Bazley's bounds for two particles on a sphere, with inverse-quartic repulsion

Two spin-½ fermions on the surface of a sphere in ℝ³ have H = −½(∇₁² + ∇₂²) + V, with V = 3/r⁴ along the chord r, for unit radius. E is the lowest level of symmetry ³Dᵉ, whose states are functions of r times x₁y₁ − x₂y₂.

Bounds are rounded outwards (lower ones down, upper ones up). Gaps come from the printed numbers.

Write the state as f(r) times the free state with orbital momenta 0 and 2. On f, H = 3 + K + V, and means ⟨…⟩ have the weight r³(4 − r²) on [0, 2]. Here Krᵏ = ¼k(k + 6) rᵏ − k(k + 2) rᵏ⁻², so Kr² = −8 + 4r². ⟨Krᵏ⟩ = 0 gives ⟨r²⟩ = 2, ⟨r⁴⟩ = 24/5, ⟨r⁶⟩ = 64/5 and ⟨r⁸⟩ = 256/7.

K has eigenfunctions f₀ = 1 and f₁ = 1 − (1/2)r², at 0 and 4, and ⟨f₁²⟩ = ⟨1 − r² + (1/4)r⁴⟩ = 1 − 2 + 6/5 = 1/5. If P projects on the first n, Schwarz's inequality gives Bazley's V ≥ P(PV⁻¹P)⁻¹P. K plus this smaller operator is an n × n matrix with all other levels untouched, so its levels are lower bounds. V⁻¹ = r⁴/3 needs
⟨f₀|r⁴|f₀⟩ = ⟨r⁴⟩ = 24/5
⟨f₀|r⁴|f₁⟩ = ⟨r⁴ − (1/2)r⁶⟩ = 24/5 − 32/5 = −8/5
⟨f₁|r⁴|f₁⟩ = ⟨r⁴ − r⁶ + (1/4)r⁸⟩ = 24/5 − 64/5 + 64/7 = 8/7.
Normalized, V⁻¹ ≈ [[1.600, −1.193], [−1.193, 1.905]], which is inverted before rounding.
n = 1 gives the level 3/(24/5) ≈ 0.625 < 4, so E − 3 ≥ 0.625.
For n = 2, inverting and adding K gives [[1.172, 0.734], [0.734, 4.984]], with lowest eigenvalue 3.078 − √(1.906² + 0.734²) ≈ 1.036 < 10, so E − 3 ≥ 1.035.

Against the weight's r³, ⟨r⁻⁴⟩ diverges, so first-order theory gives no upper bound. Here are the bounds on E − 3, with gaps relative to V's shift of this level, about 1.20.
n | lower | below the final upper bound
1 | 0.625 | 48%
2 | 1.035 | 14%
4 | 1.1960 | 0.65%
8 | 1.20330 | 0.044%
16 | 1.2038200 | 0.00044%
32 | 1.203825276 | 5.3×10⁻⁶%
Inner projections and Rayleigh–Ritz on 16 powers of r, odd ones included and the trial ones starting at r (0.11 s), give 1.203825248 ≤ E − 3 ≤ 1.203825339. Altogether 4.203825276 ≤ E ≤ 4.203825339.